# Bounds from the two-particle reduced Hamiltonian: 5 electrons in 6 orbitals of NaC at 3.30 Å

NaC, with its nuclei 3.30 Å apart along z. We keep 5 electrons in 6 localized ROHF/cc-pVDZ orbitals of the quartet, and freeze the other 12. Filled in the mean field: 1 = s(C). Half filled: 2 = σ(Na–C), 3 = px(C), 4 = py(C). Empty: 5 = py(Na), 6 = σ*(Na–C).

H = Σ h_pq E_pq + ½ Σ (pq|rs) (E_pq E_rs − δ_qr E_ps), where E_pq = a†_p↑ a_q↑ + a†_p↓ a_q↓. It is defined by these rounded integrals, in units of 5 millihartree, with h_pq = h_qp and (pq|rs) = (qp|rs) = (rs|pq). Any others are zero.
h11 = −482, h22 = −263, h33 = −407, h44 = −407, h55 = −128, h66 = −325, h12 = 19, h16 = 24, h26 = 114, h45 = 23
(11|11) = 111, (11|22) = 61, (11|33) = 107, (11|44) = 107, (11|55) = 27, (11|66) = 85, (22|22) = 51, (22|33) = 58, (22|44) = 58, (22|55) = 33, (22|66) = 55, (33|33) = 110, (33|44) = 99, (33|55) = 27, (33|66) = 79, (44|44) = 110, (44|55) = 27, (44|66) = 79, (55|55) = 34, (55|66) = 30, (66|66) = 73
(12|12) = 9, (13|13) = 22, (14|14) = 22, (16|16) = 15, (23|23) = 2, (24|24) = 2, (25|25) = 4, (26|26) = 19, (34|34) = 6, (36|36) = 4, (45|45) = 1, (46|46) = 4, (56|56) = 3
(11|12) = −6, (11|16) = −8, (11|26) = −34, (11|45) = −8, (22|16) = −3, (22|26) = −9, (22|45) = −2, (33|12) = −6, (33|16) = −7, (33|26) = −31, (33|45) = −7, (44|12) = −6, (44|16) = −7, (44|26) = −31, (44|45) = −8, (55|12) = 2, (55|16) = −1, (55|26) = 4, (55|45) = 1, (66|12) = −2, (66|16) = −8, (66|26) = −23, (66|45) = −5
(12|16) = −10, (12|26) = 5, (12|45) = 1, (13|23) = −2, (13|36) = −1, (14|15) = −2, (14|24) = −2, (14|25) = 2, (14|46) = −1, (14|56) = 1, (16|26) = 1, (23|36) = −2, (24|46) = −2, (24|56) = 1, (25|56) = 3, (26|45) = 4, (34|35) = −1

Proved bounds are rounded outwards, and the gaps between them come from the printed numbers. Means, estimates and other approximate numbers below are rounded one at a time, so a list of them can miss its exact total in the last digit, and one that shows as zero may just be small. The bounds and gains that are used to compare choices come from unrounded coefficients, so a proof with rounded ones can differ from them. Choices that are combined are tuned again together, so their gains do not simply add.

The aim is to bound the lowest energy E of 5 electrons from below, with a proof that diagonalizes only a two-particle matrix.

## A trial state

H is small enough to diagonalize numerically, so we use the ground state and its energy to choose a short trial state, allowing up to nine configurations and 36 determinants in all. For an upper bound, mix these configurations, where |2↑↑↑00⟩ means a†_1↑ a†_1↓ a†_2↑ a†_3↑ a†_4↑ acting on the vacuum, and so on:
φ1 = |2↑↑↑00⟩
φ2 = |0↑↑↑02⟩
φ3 = |02↑↑0↑⟩
φ4 = |20↑↑0↑⟩
φ5 = |↑↑↓↑0↑⟩ − 2|↑↓↑↑0↑⟩ + |↓↑↑↑0↑⟩
φ6 = |20↑0↑↑⟩
The determinant |2↑↑↑00⟩ has the energy −2·482 − 263 − 407 − 407 + 111 + 2·61 + 2·107 + 2·107 + 58 + 58 + 99 − 9 − 22 − 22 − 2 − 2 − 6 = −1228. By the Slater–Condon rules, the lower triangle of ⟨φi|H + 1228|φj⟩ is
φ1: 0
φ2: 15, 178
φ3: 10, −20, 176
φ4: −2, 10, 9, 18
φ5: −15, 10, −23, 2, 392
φ6: 4, 0, 0, −2, −1, 45
Take ψ = 50 φ1 − 5 φ2 − 4 φ3 + 8 φ4 + 2 φ5 − 4 φ6. Then ⟨ψ|H + 1228|ψ⟩ = −8794 and ⟨ψ|ψ⟩ = 2645, so E ≤ −1228 − 8794/2645 ≤ −1231.32.

## Putting every pair in the lowest pair state

Each of N particles belongs to N − 1 pairs, so H is the sum over all pairs of M/(N − 1), where M = h(1) + h(2) + (N − 1) v(1, 2) is Coleman's reduced Hamiltonian for two particles, and v is the repulsion. If M's lowest eigenvalue is m, then M − m is a sum of projectors on pair states, each of which contributes the square of an operator that removes a pair. There are N(N − 1)/2 pairs, so E ≥ N m/2.

Write s12 for the singlet pair state of orbitals 1 and 2, t12 for their triplets, and so on. The diagonal of M is 2 h_pp + (N − 1)(pp|pp) for s_pp, and h_pp + h_qq + (N − 1)((pp|qq) ± (pq|pq)) for s_pq and t_pq. All eigenvalues below include the off-diagonal elements too, and were bounded in exact arithmetic.

With N = 5 electrons, the diagonal is
s11 −520, s12 −465, s13 −373, s14 −373, s15 −502, s16 −407, s22 −322, s23 −430, s24 −430, s25 −243, s26 −292, s33 −374, s34 −394, s35 −427, s36 −400, s44 −374, s45 −423, s46 −400, s55 −120, s56 −321, s66 −358
t12 −537, t13 −549, t14 −549, t15 −502, t16 −527, t23 −446, t24 −446, t25 −275, t26 −444, t34 −442, t35 −427, t36 −432, t45 −431, t46 −432, t56 −345
Its lowest singlet and triplet eigenvalues are at least −605.59 and −550.86, so E ≥ −2.5·605.59 = −1513.975.

The same can be done with the 7 holes. The completely filled state has the energy −33. Holes repel each other as electrons do, and their one-particle matrix is minus the Fock matrix of that state, h′_pq = −h_pq − Σ_r (2 (pq|rr) − (pr|rq)):
h′11 = −335, h′22 = −282, h′33 = −409, h′44 = −408, h′55 = −186, h′66 = −359, h′12 = 8, h′16 = 31, h′26 = 91, h′45 = 25

With N = 7 holes, the diagonal is
s11 −4, s12 −197, s13 30, s14 31, s15 −359, s16 −94, s22 −258, s23 −331, s24 −330, s25 −246, s26 −197, s33 −158, s34 −187, s35 −433, s36 −270, s44 −156, s45 −426, s46 −269, s55 −168, s56 −347, s66 −280
t12 −305, t13 −234, t14 −233, t15 −359, t16 −274, t23 −355, t24 −354, t25 −294, t26 −425, t34 −259, t35 −433, t36 −318, t45 −438, t46 −317, t56 −383
Its lowest singlet and triplet eigenvalues are at least −442.85 and −448.71, so E ≥ −33 − 3.5·448.71 = −1603.485.

Electrons do better, so go on with electrons. The bound is still about 282.7 below the upper bound.

## Limits on how the pairs can be distributed

From now on let s12 and t12 also stand for the mean numbers of electron pairs in those states, and n1 for the mean number of electrons in orbital 1. Counting pairs gives 4 n1 = 2 s11 + Σ_q (s1q + t1q), over q ≠ 1. The bound lets all 10 pairs sit in one state, which fermions can't do. None of these quantities can be negative:
- 4 − Σ s, summed over all singlet states, which is half the excess of the total spin squared over its least value.
- 1 − n_p + s_pp, 2 − n_p − n_q + 2 s_pq and 6 − 3 n_p − 3 n_q + 2 t_pq, from squaring the operators that add a pair of electrons (the Q condition).
- n_p − 2 s_pp, n_p + s_pq − t_pq and 3 n_p − 3 s_pq − t_pq, from squaring the operators that flip a spin in p, or move a particle from p to q without or with a spin matrix (the G condition).
Subtracting any positive multiples of them from H only lowers it, and changes only the diagonal of M and a constant. Subtracting x s_pq or x t_pq lowers that element by 4x, and subtracting x n_p lowers each element by x for each of its particles in p.

Optimizing all 103 quantities together shows that they could raise the bound to about −1324.79 (computed, not proved), and we look for a short proof that comes close to that. We add a few quantities at a time, and stop when the rest would close little of the gap to the upper bound.

## Round 1

The bound so far would be reached by about these numbers of pairs, after sharing out any under 0.1 among the rest:
s11 = 7.64, s22 = 0.18, s26 = 0.4, s33 = 0.77, s44 = 0.76, s66 = 0.25
They imply n ≈ (3.82, 0.19, 0.39, 0.38, 0.00, 0.23), against (1.96, 0.98, 1.00, 0.99, 0.01, 0.06) in ψ. That puts more than two electrons in orbital 1. By itself a quantity can help only if it is negative for these numbers, and it can be used most heavily if it is nearly zero in ψ. Each table has a selection of the quantities not yet subtracted. Of those that are clearly negative, it has up to seven that are most negative compared with their effect on M, and any with Σ s. Of those that are clearly positive, it has the one that is smallest in ψ. The last column is what each quantity would add alone, with the best multiples (computed, not proved).

| quantity | for these numbers | in ψ | gain |
| --- | --- | --- | --- |
| 4 − Σ s | −6.00 | 1.50 | 82.1 |
| n1 − 2 s11 | −11.46 | 0.01 | 111.4 |
| 1 − n3 + s33 | 1.39 | 0.00 | 0.0 |
| 6 − 3 n1 − 3 n2 + 2 t12 | −6.03 | 0.03 | 52.9 |
| 6 − 3 n1 − 3 n3 + 2 t13 | −6.62 | 0.06 | 50.9 |
| 6 − 3 n1 − 3 n4 + 2 t14 | −6.60 | 0.06 | 50.9 |
| 6 − 3 n1 − 3 n5 + 2 t15 | −5.46 | 0.12 | 73.8 |
| 6 − 3 n1 − 3 n6 + 2 t16 | −6.14 | 0.03 | 60.8 |

Optimizing these together, and leaving out those that add little, leads us to subtract
4.2(6 − 3 n1 − 3 n3 + 2 t13) + 4(6 − 3 n1 − 3 n4 + 2 t14) + 12.6(6 − 3 n1 − 3 n5 + 2 t15) + 6.7(6 − 3 n1 − 3 n6 + 2 t16)

This leaves the constant 165 to pay, and the diagonal of M becomes
s11 −355, s12 −382.5, s13 −277.9, s14 −278.5, s15 −381.7, s16 −304.4, s22 −322, s23 −417.4, s24 −418, s25 −205.2, s26 −271.9, s33 −348.8, s34 −369.4, s35 −376.6, s36 −367.3, s44 −350, s45 −373.2, s46 −367.9, s55 −44.4, s56 −263.1, s66 −317.8
t12 −454.5, t13 −487.5, t14 −486.5, t15 −482.5, t16 −478, t23 −433.4, t24 −434, t25 −237.2, t26 −423.9, t34 −417.4, t35 −376.6, t36 −399.3, t45 −381.2, t46 −399.9, t56 −287.1
Its lowest singlet and triplet eigenvalues are at least −487.75 and −487.84, so E ≥ −2.5·487.84 − 165 = −1384.6.

## Round 2

The bound so far would be reached by about these numbers of pairs, after sharing out any under 0.1 among the rest:
s11 = 1.63, s22 = 0.24, s26 = 0.31, s33 = 0.37, s44 = 0.37, t12 = 0.46, t13 = 1.81, t14 = 1.82, t15 = 1.38, t16 = 1.61
They imply n ≈ (2.59, 0.31, 0.64, 0.64, 0.35, 0.48).

| quantity | for these numbers | in ψ | gain |
| --- | --- | --- | --- |
| 1 − n3 + s33 | 0.73 | 0.00 | 0.0 |
| 6 − 3 n1 − 3 n2 + 2 t12 | −1.77 | 0.03 | 3.1 |
| 2 − n1 − n3 + 2 s13 | −1.22 | 0.02 | 22.9 |
| n3 + s13 − t13 | −1.17 | 0.02 | 20.6 |
| 2 − n1 − n4 + 2 s14 | −1.23 | 0.02 | 23.0 |
| n4 + s14 − t14 | −1.18 | 0.02 | 20.8 |
| n5 + s15 − t15 | −1.04 | 0.00 | 13.0 |
| n6 + s16 − t16 | −1.13 | 0.03 | 17.6 |

Optimizing these together with the ones subtracted earlier, and leaving out those that add little, leads us to subtract, in all,
2.6(6 − 3 n1 − 3 n2 + 2 t12) + 26(2 − n1 − n3 + 2 s13) + 29.2(2 − n1 − n4 + 2 s14) + 8.2(6 − 3 n1 − 3 n4 + 2 t14) + 9.9(6 − 3 n1 − 3 n6 + 2 t16) + 15.8(n6 + s16 − t16)

This leaves the constant 234.6 to pay, and the diagonal of M becomes
s11 −285.4, s12 −339.9, s13 −437.7, s14 −435.5, s15 −384.7, s16 −339, s22 −306.4, s23 −396.2, s24 −368.4, s25 −235.2, s26 −270.3, s33 −322, s34 −314.2, s35 −401, s36 −360.1, s44 −266.4, s45 −369.2, s46 −332.3, s55 −120, s56 −307.1, s66 −330.2
t12 −432.7, t13 −405.7, t14 −443.5, t15 −384.7, t16 −411.8, t23 −412.2, t24 −384.4, t25 −267.2, t26 −422.3, t34 −362.2, t35 −401, t36 −392.1, t45 −377.2, t46 −364.3, t56 −331.1
Its lowest singlet and triplet eigenvalues are at least −443.99 and −444, so E ≥ −2.5·444 − 234.6 = −1344.6.

## Round 3

This round allows every quantity subtracted earlier, including any since left out. With those, the best bound would be reached by about these numbers of pairs, after sharing out any under 0.1 among the rest:
s11 = 1.7, s16 = 0.15, s22 = 2.07, s26 = 1.46, s33 = 0.23, s44 = 0.22, t12 = 3.2, t16 = 0.8, t26 = 0.17
They imply n ≈ (1.89, 2.24, 0.12, 0.11, 0.00, 0.65).

| quantity | for these numbers | in ψ | gain |
| --- | --- | --- | --- |
| 4 − Σ s | −1.83 | 1.50 | 6.1 |
| n1 − 2 s11 | −1.51 | 0.01 | 6.3 |
| n2 − 2 s22 | −1.90 | 0.96 | 9.1 |
| 1 − n3 + s33 | 1.12 | 0.00 | 0.0 |
| 2 − n1 − n2 + 2 s12 | −2.13 | 0.02 | 12.3 |
| n1 + s12 − t12 | −1.31 | 1.02 | 9.9 |
| 6 − 3 n2 − 3 n6 + 2 t26 | −2.32 | 2.94 | 4.7 |
| 3 n6 − 3 s26 − t26 | −2.62 | 0.13 | 6.6 |

Optimizing these together with the ones subtracted earlier, and leaving out those that add little, leads us to subtract, in all,
5.8(4 − Σ s) + 4.6(2 − n1 − n2 + 2 s12) + 3(n1 + s12 − t12) + 27.9(2 − n1 − n3 + 2 s13) + 3.4(6 − 3 n1 − 3 n3 + 2 t13) + 27.2(2 − n1 − n4 + 2 s14) + 3.2(6 − 3 n1 − 3 n4 + 2 t14) + 3.5(6 − 3 n1 − 3 n5 + 2 t15) + 3.2(6 − 3 n1 − 3 n6 + 2 t16) + 7.9(n6 + s16 − t16)

This leaves the constant 222.4 to pay, and the diagonal of M becomes
s11 −303.6, s12 −389.4, s13 −438.3, s14 −434, s15 −371.7, s16 −317.1, s22 −289.6, s23 −364.1, s24 −365.4, s25 −204.7, s26 −262.5, s33 −274.6, s34 −295.9, s35 −355.2, s36 −337, s44 −277.2, s45 −352.5, s46 −338.3, s55 −75.8, s56 −285.6, s66 −331.4
t12 −423.8, t13 −441.5, t14 −441.2, t15 −422.9, t16 −422.7, t23 −403.3, t24 −404.6, t25 −259.9, t26 −437.7, t34 −367.1, t35 −378.4, t36 −392.2, t45 −383.7, t46 −393.5, t56 −332.8
Its lowest singlet and triplet eigenvalues are at least −441.94 and −441.96, so E ≥ −2.5·441.96 − 222.4 = −1327.3.

## Where the slack is

As we saw, all the quantities together give about −1324.79. They only change the diagonal of M. The full D, Q and G conditions, whose squares also mix different orbitals, would give about −1234.28 with the same limit on the spin (both computed, not proved).

The lower bound is at most 95.98 below the upper bound. Evaluating each nonnegative part in ψ shows where that slack lies.

| part | slack |
| --- | --- |
| 5.8(4 − Σ s) | 8.70 |
| 4.6(2 − n1 − n2 + 2 s12) | 0.11 |
| 3(n1 + s12 − t12) | 3.06 |
| 27.9(2 − n1 − n3 + 2 s13) | 0.43 |
| 3.4(6 − 3 n1 − 3 n3 + 2 t13) | 0.22 |
| 27.2(2 − n1 − n4 + 2 s14) | 0.46 |
| 3.2(6 − 3 n1 − 3 n4 + 2 t14) | 0.20 |
| 3.5(6 − 3 n1 − 3 n5 + 2 t15) | 0.42 |
| 3.2(6 − 3 n1 − 3 n6 + 2 t16) | 0.11 |
| 7.9(n6 + s16 − t16) | 0.21 |
| the pairs above the lowest eigenvalue of M | 82.05 |
| rounding of the total and of the rows above | 0.01 |

## Result

So −1327.30 ≤ E ≤ −1231.32 is proved for this Hamiltonian. The window is 95.98 wide (about 480 millihartree). Diagonalizing in floating point gives E ≈ −1231.56, which isn't part of the proof.

# The same method for 5 electrons in 6 orbitals of NaC at 4.80 Å

NaC, with its nuclei 4.80 Å apart along z. We keep 5 electrons in 6 localized ROHF/cc-pVDZ orbitals of the quartet, and freeze the other 12. Filled in the mean field: 1 = s(C). Half filled: 2 = s(Na), 3 = px(C), 4 = py(C). Empty: 5 = py(Na), 6 = pz(C).

H = Σ h_pq E_pq + ½ Σ (pq|rs) (E_pq E_rs − δ_qr E_ps), where E_pq = a†_p↑ a_q↑ + a†_p↓ a_q↓. It is defined by these rounded integrals, in units of 5 millihartree, with h_pq = h_qp and (pq|rs) = (qp|rs) = (rs|pq). Any others are zero.
h11 = −476, h22 = −128, h33 = −405, h44 = −405, h55 = −102, h66 = −411, h12 = 6, h16 = 3, h26 = 27, h45 = 6
(11|11) = 115, (11|22) = 23, (11|33) = 111, (11|44) = 111, (11|55) = 20, (11|66) = 113, (22|22) = 43, (22|33) = 23, (22|44) = 23, (22|55) = 36, (22|66) = 24, (33|33) = 116, (33|44) = 104, (33|55) = 20, (33|66) = 106, (44|44) = 116, (44|55) = 20, (44|66) = 106, (55|55) = 34, (55|66) = 20, (66|66) = 121
(13|13) = 23, (14|14) = 23, (16|16) = 23, (25|25) = 7, (26|26) = 1, (34|34) = 6, (36|36) = 6, (46|46) = 6
(11|12) = −2, (11|26) = −8, (11|45) = −2, (22|16) = −2, (22|26) = 2, (33|12) = −2, (33|26) = −7, (33|45) = −2, (44|12) = −2, (44|26) = −7, (44|45) = −2, (55|16) = −2, (55|26) = 2, (66|12) = −2, (66|16) = −1, (66|26) = −8, (66|45) = −2
(12|16) = −2, (13|23) = −1, (14|15) = −1, (14|24) = −1, (14|25) = 1, (16|26) = −1, (23|36) = −1, (24|46) = −1, (25|56) = 1

The aim is to bound the lowest energy E of 5 electrons from below, with a proof that diagonalizes only a two-particle matrix.

## A trial state

H is small enough to diagonalize numerically, so we use the ground state and its energy to choose a short trial state, allowing up to nine configurations and 36 determinants in all. For an upper bound, mix these configurations, where |2↑0↓0↑⟩ means a†_1↑ a†_1↓ a†_2↑ a†_4↓ a†_6↑ acting on the vacuum, and so on:
φ1 = |2↑0↑0↓⟩ + |2↑0↓0↑⟩ − 2|2↓0↑0↑⟩
φ2 = |0↑2↑0↓⟩ + |0↑2↓0↑⟩ − 2|0↓2↑0↑⟩
φ3 = |220↑00⟩
The determinant |2↑0↑0↓⟩ has the energy −2·476 − 128 − 405 − 411 + 115 + 2·23 + 2·111 + 2·113 + 23 + 24 + 106 − 23 − 23 = −1180. By the Slater–Condon rules, the lower triangle of ⟨φi|H + 1180|φj⟩ is
φ1: −33
φ2: 138, 861
φ3: −27, 0, 62
Take ψ = 20 φ1 − 3 φ2 + 7 φ3. Then ⟨ψ|H + 1180|ψ⟩ = −26533 and ⟨ψ|ψ⟩ = 2503, so E ≤ −1180 − 26533/2503 ≤ −1190.60.

## Putting every pair in the lowest pair state

All eigenvalues below include the off-diagonal elements too, and were bounded in exact arithmetic.

With N = 5 electrons, the diagonal is
s11 −492, s12 −512, s13 −345, s14 −345, s15 −498, s16 −343, s22 −84, s23 −441, s24 −441, s25 −58, s26 −439, s33 −346, s34 −370, s35 −427, s36 −368, s44 −346, s45 −427, s46 −368, s55 −68, s56 −433, s66 −338
t12 −512, t13 −529, t14 −529, t15 −498, t16 −527, t23 −441, t24 −441, t25 −114, t26 −447, t34 −418, t35 −427, t36 −416, t45 −427, t46 −416, t56 −433
Its lowest singlet and triplet eigenvalues are at least −581.35 and −529.27, so E ≥ −2.5·581.35 = −1453.375.

The same can be done with the 7 holes. The completely filled state has the energy −59. Holes repel each other as electrons do, and their one-particle matrix is minus the Fock matrix of that state, h′_pq = −h_pq − Σ_r (2 (pq|rr) − (pr|rq)):
h′11 = −326, h′22 = −165, h′33 = −404, h′44 = −404, h′55 = −157, h′66 = −412, h′12 = 5, h′16 = 6, h′26 = 16, h′45 = 7

With N = 7 holes, the diagonal is
s11 38, s12 −353, s13 74, s14 74, s15 −363, s16 78, s22 −72, s23 −431, s24 −431, s25 −64, s26 −427, s33 −112, s34 −148, s35 −441, s36 −144, s44 −112, s45 −441, s46 −144, s55 −110, s56 −449, s66 −98
t12 −353, t13 −202, t14 −202, t15 −363, t16 −198, t23 −431, t24 −431, t25 −148, t26 −439, t34 −220, t35 −441, t36 −216, t45 −441, t46 −216, t56 −449
Its lowest singlet and triplet eigenvalues are at least −452.56 and −451.27, so E ≥ −59 − 3.5·452.56 = −1642.96.

Electrons do better, so go on with electrons. The bound is still about 262.8 below the upper bound.

## Limits on how the pairs can be distributed

From now on let s12 and t12 also stand for the mean numbers of electron pairs in those states, and n1 for the mean number of electrons in orbital 1. Counting pairs gives 4 n1 = 2 s11 + Σ_q (s1q + t1q), over q ≠ 1. None of these quantities can be negative:
- 4 − Σ s, summed over all singlet states, which is half the excess of the total spin squared over its least value.
- 1 − n_p + s_pp, 2 − n_p − n_q + 2 s_pq and 6 − 3 n_p − 3 n_q + 2 t_pq, from squaring the operators that add a pair of electrons (the Q condition).
- n_p − 2 s_pp, n_p + s_pq − t_pq and 3 n_p − 3 s_pq − t_pq, from squaring the operators that flip a spin in p, or move a particle from p to q without or with a spin matrix (the G condition).
Subtracting x s_pq or x t_pq lowers that element by 4x, and subtracting x n_p lowers each element by x for each of its particles in p.

Optimizing all 103 quantities together shows that they could raise the bound to about −1253.66 (computed, not proved), and we look for a short proof that comes close to that.

## Round 1

The bound so far would be reached by about these numbers of pairs, after sharing out any under 0.1 among the rest:
s11 = 7.63, s33 = 0.81, s44 = 0.81, s66 = 0.75
They imply n ≈ (3.82, 0.00, 0.41, 0.41, 0.00, 0.38), against (1.96, 1.02, 0.04, 1.00, 0.00, 0.98) in ψ. That puts more than two electrons in orbital 1. The last column is what each quantity would add alone, with the best multiples (computed, not proved).

| quantity | for these numbers | in ψ | gain |
| --- | --- | --- | --- |
| 4 − Σ s | −6.00 | 0.00 | 78.1 |
| n1 − 2 s11 | −11.45 | 0.00 | 105.8 |
| 1 − n2 + s22 | 1.00 | 0.00 | 0.0 |
| 6 − 3 n1 − 3 n2 + 2 t12 | −5.45 | 0.06 | 53.1 |
| 6 − 3 n1 − 3 n3 + 2 t13 | −6.66 | 0.00 | 47.5 |
| 6 − 3 n1 − 3 n4 + 2 t14 | −6.66 | 0.06 | 47.4 |
| 6 − 3 n1 − 3 n5 + 2 t15 | −5.45 | 0.13 | 62.7 |
| 6 − 3 n1 − 3 n6 + 2 t16 | −6.57 | 0.06 | 48.7 |

Optimizing these together, and leaving out those that add little, leads us to subtract
6.3(6 − 3 n1 − 3 n2 + 2 t12) + 3.5(6 − 3 n1 − 3 n3 + 2 t13) + 3.1(6 − 3 n1 − 3 n4 + 2 t14) + 9.2(6 − 3 n1 − 3 n5 + 2 t15) + 3.4(6 − 3 n1 − 3 n6 + 2 t16)

This leaves the constant 153 to pay, and the diagonal of M becomes
s11 −339, s12 −416.6, s13 −258, s14 −259.2, s15 −393.9, s16 −256.3, s22 −46.2, s23 −411.6, s24 −412.8, s25 −11.5, s26 −409.9, s33 −325, s34 −350.2, s35 −388.9, s36 −347.3, s44 −327.4, s45 −390.1, s46 −348.5, s55 −12.8, s56 −395.2, s66 −317.6
t12 −467, t13 −470, t14 −468, t15 −467.5, t16 −467.5, t23 −411.6, t24 −412.8, t25 −67.5, t26 −417.9, t34 −398.2, t35 −388.9, t36 −395.3, t45 −390.1, t46 −396.5, t56 −395.2
Its lowest singlet and triplet eigenvalues are at least −470.34 and −470.44, so E ≥ −2.5·470.44 − 153 = −1329.1.

## Round 2

The bound so far would be reached by about these numbers of pairs, after sharing out any under 0.1 among the rest:
s11 = 1.16, s33 = 0.27, s44 = 0.28, s66 = 0.24, t12 = 1.43, t13 = 1.73, t14 = 1.76, t15 = 1.42, t16 = 1.71
They imply n ≈ (2.59, 0.36, 0.57, 0.58, 0.36, 0.55).

| quantity | for these numbers | in ψ | gain |
| --- | --- | --- | --- |
| 4 − Σ s | 2.05 | 0.00 | 0.0 |
| 1 − n1 + s11 | −0.43 | 0.02 | 6.4 |
| n2 + s12 − t12 | −1.07 | 0.02 | 12.1 |
| n3 + s13 − t13 | −1.16 | 0.04 | 32.2 |
| 2 − n1 − n4 + 2 s14 | −1.17 | 0.02 | 32.0 |
| n4 + s14 − t14 | −1.18 | 0.02 | 33.1 |
| n5 + s15 − t15 | −1.07 | 0.00 | 21.1 |
| n6 + s16 − t16 | −1.16 | 0.02 | 33.3 |

Optimizing these together with the ones subtracted earlier, and leaving out those that add little, leads us to subtract, in all,
3(6 − 3 n1 − 3 n2 + 2 t12) + 10.7(6 − 3 n1 − 3 n3 + 2 t13) + 16.7(n3 + s13 − t13) + 26.3(2 − n1 − n4 + 2 s14) + 16.1(6 − 3 n1 − 3 n6 + 2 t16) + 24.9(n6 + s16 − t16)

This leaves the constant 231.4 to pay, and the diagonal of M becomes
s11 −260.6, s12 −387.3, s13 −280.7, s14 −413.4, s15 −382.3, s16 −303.5, s22 −66, s23 −416.6, s24 −405.7, s25 −49, s26 −406.6, s33 −315.2, s34 −328.3, s35 −411.6, s36 −329.2, s44 −293.4, s45 −400.7, s46 −318.3, s55 −68, s56 −409.6, s66 −291.2
t12 −411.3, t13 −416.7, t14 −387, t15 −382.3, t16 −417.1, t23 −416.6, t24 −405.7, t25 −105, t26 −414.6, t34 −376.3, t35 −411.6, t36 −377.2, t45 −400.7, t46 −366.3, t56 −409.6
Its lowest singlet and triplet eigenvalues are at least −418.72 and −418.74, so E ≥ −2.5·418.74 − 231.4 = −1278.25.

## Round 3

This round allows every quantity subtracted earlier, including any since left out. With those, the best bound would be reached by about these numbers of pairs, after sharing out any under 0.1 among the rest:
s11 = 1.67, s12 = 0.4, s26 = 0.97, s33 = 0.83, s44 = 0.48, s45 = 0.18, s66 = 0.52, t12 = 1.23, t13 = 0.9, t16 = 0.99, t23 = 1.02, t26 = 0.81
They imply n ≈ (1.72, 1.11, 0.90, 0.29, 0.05, 0.95).

| quantity | for these numbers | in ψ | gain |
| --- | --- | --- | --- |
| 4 − Σ s | −1.05 | 0.00 | 0.3 |
| n1 − 2 s11 | −1.63 | 0.00 | 4.9 |
| n3 − 2 s33 | −0.77 | 0.00 | 1.6 |
| 1 − n4 + s44 | 1.20 | 0.00 | 0.0 |
| n4 − 2 s44 | −0.68 | 1.00 | 3.8 |
| 2 − n1 − n3 + 2 s13 | −0.61 | 0.00 | 6.7 |
| 2 − n1 − n6 + 2 s16 | −0.67 | 0.02 | 10.5 |
| 3 n6 − 3 s26 − t26 | −0.86 | 0.49 | 0.1 |

Optimizing these together with the ones subtracted earlier, and leaving out those that add little, leads us to subtract, in all,
2.4(4 − Σ s) + 6.5(n3 − 2 s33) + 24.6(2 − n1 − n3 + 2 s13) + 27(2 − n1 − n4 + 2 s14) + 3(6 − 3 n1 − 3 n4 + 2 t14) + 1.6(6 − 3 n1 − 3 n5 + 2 t15) + 22.3(2 − n1 − n6 + 2 s16) + 2.2(6 − 3 n1 − 3 n6 + 2 t16)

This leaves the constant 198.2 to pay, and the diagonal of M becomes
s11 −293.8, s12 −408.1, s13 −419.8, s14 −421.1, s15 −389.3, s16 −388.6, s22 −74.4, s23 −413.3, s24 −395.4, s25 −43.6, s26 −400.5, s33 −248.2, s34 −306.3, s35 −394.5, s36 −311.4, s44 −264.4, s45 −376.6, s46 −293.5, s55 −48.8, s56 −389.7, s66 −270.6
t12 −417.7, t13 −416.6, t14 −422.7, t15 −411.7, t16 −421.4, t23 −422.9, t24 −405, t25 −109.2, t26 −418.1, t34 −363.9, t35 −404.1, t36 −369, t45 −386.2, t46 −351.1, t56 −399.3
Its lowest singlet and triplet eigenvalues are at least −423.64 and −423.66, so E ≥ −2.5·423.66 − 198.2 = −1257.35.

## Where the slack is

As we saw, all the quantities together give about −1253.66. They only change the diagonal of M. The full D, Q and G conditions, whose squares also mix different orbitals, would give about −1194.12 with the same limit on the spin (both computed, not proved).

The lower bound is at most 66.75 below the upper bound.

| part | slack |
| --- | --- |
| 2.4(4 − Σ s) | 0.00 |
| 6.5(n3 − 2 s33) | 0.00 |
| 24.6(2 − n1 − n3 + 2 s13) | 0.00 |
| 27(2 − n1 − n4 + 2 s14) | 0.58 |
| 3(6 − 3 n1 − 3 n4 + 2 t14) | 0.19 |
| 1.6(6 − 3 n1 − 3 n5 + 2 t15) | 0.21 |
| 22.3(2 − n1 − n6 + 2 s16) | 0.48 |
| 2.2(6 − 3 n1 − 3 n6 + 2 t16) | 0.14 |
| the pairs above the lowest eigenvalue of M | 65.14 |
| rounding of the total and of the rows above | 0.01 |

## Result

So −1257.35 ≤ E ≤ −1190.60 is proved for this Hamiltonian. The window is 66.75 wide (about 334 millihartree). Diagonalizing in floating point gives E ≈ −1190.96, which isn't part of the proof.